Bosons at fillings 2/3, 1 and 6 of the lowest Landau level, with V₀ = 1 and V₄ = 0.5

Spinless bosons on the infinite plane are confined to the lowest Landau level, with ν particles per flux quantum. A pair with relative angular momentum m costs Vₘ, with V₀ = 1 and V₄ = 0.5, and all others zero. We bound e, the least energy per particle, in this projected model.

Bounds are rounded outwards: lower ones down, and upper ones (the trial states' energies) up. Gaps and percentages come from the printed numbers.

The guiding centres Rⱼ have a structure factor s = ⟨|Σⱼ exp(ik·Rⱼ)|²⟩/N ≥ 0, averaged over angles and without the mean density's peak. Write x = k² and [f] = ∫s f exp(−x/2) dx. A particle has on average aₘ = 2ν − 2(−1)ᵐ + [Lₘ] ≥ 0 partners of relative angular momentum m, with Laguerre's Lₘ(x). The statistics make aₘ = 0 for odd m. With U = L₀ + 0.5L₄ = 3/2 − 2x + (3/2)x² − (1/3)x³ + (1/48)x⁴, e = ½ΣVₘaₘ = 1.5ν − 1.5 + [U]/2. Since s ≥ 0, any W ≤ U has [W] ≤ [U]. A certificate is a W whose moment the constraints bound from below. Interval arithmetic proves each inequality for all x > 0.

ν = 2/3. No short certificate was found that gains much.

ν = 1.
W = −0.17L₁ + 0.02L₃ + 0.5L₄ = 0.35 − 1.89x + 3.06x²/2 − 2.02x³/6 + 0.5x⁴/24 ≤ U

x | 0.5 | 1 | 2 | 4 | 7.4 | 10 | 15
U | 0.835 | 0.688 | 1.167 | 1.500 | −3.763 | 6.500 | 239
W | −0.253 | −0.326 | 0.330 | 1.057 | −3.807 | 6.117 | 235

So [W] = 1.3 − 0.7ν + 0.5a₄, and e ≥ 0.3.

ν = 6. Use the same certificate.

So [W] = 1.3 − 0.7ν + 0.5a₄, and e ≥ 7.5 − 1.45 = 6.05.

From above, a condensate with one vortex in each cell of area 2π has e = νΣU(G²) exp(−G²/2), over all reciprocal vectors. The triangular lattice's first shells, of six each, have G² = 4π/√3 times 1, 3 and 4, where U = −3.629, 1907 and 7837. The table sums all shells, unrounded. Laughlin's 1/p state has aₘ = 0 for m < p, so its energy is at most the largest that the constraints then allow.

State | ν = 2/3 | ν = 1 | ν = 6
triangular vortex lattice | 0.774 | 1.16 | 6.96
square vortex lattice | 1.163 | 1.75 | 10.47
domains of Laughlin's 1/2 and a vortex lattice | 0.976 (lattice at ν = 3/4) | 1.43 (lattice at ν = 5/4) | –

Optimized lower bounds follow, first from the pair constraints up to a given m, and last with one group of them left out.

Constraints | ν = 2/3 | ν = 1 | ν = 6 | Time
m ≤ 4 | 0 | 0.31 | 6.09 | <0.01 s
m ≤ 5 | 0 | 0.35 | 6.14 | 0.02 s
m ≤ 7 | 0 | 0.35 | 6.14 | 0.02 s
m ≤ 11 | 0 | 0.35 | 6.14 | 0.02 s
m ≤ 15 | 0 | 0.35 | 6.15 | 0.03 s
m ≤ 19 | 0 | 0.35 | 6.15 | 0.04 s
m ≤ 19 without the statistics' zeros | 0 | 0 | 5.50 | –
m ≤ 19 without aₘ ≥ 0 | −1.068 | −0.69 | 5.11 | –

With gaps relative to the best trial energy:
At ν = 2/3, 0 ≤ e ≤ 0.774 (100%); these constraints give only the trivial lower bound.
At ν = 1, 0.35 ≤ e ≤ 1.16 (70%).
At ν = 6, 6.15 ≤ e ≤ 6.96 (12%).

The first amplitudes at the relaxations' optima are uncertified, and 0 means under 0.0005. They're left out for ν = 2/3.

m | 0 | 2 | 4 | 6
ν = 1: aₘ with pair constraints | 0.72 | 7.38 | 0 | 4.36
in the best trial state | 2.32 | 6.13 | 0 | 8.57
ν = 6: aₘ with pair constraints | 12.30 | 38.12 | 0 | 46.07
in the best trial state | 13.92 | 36.79 | 0 | 51.43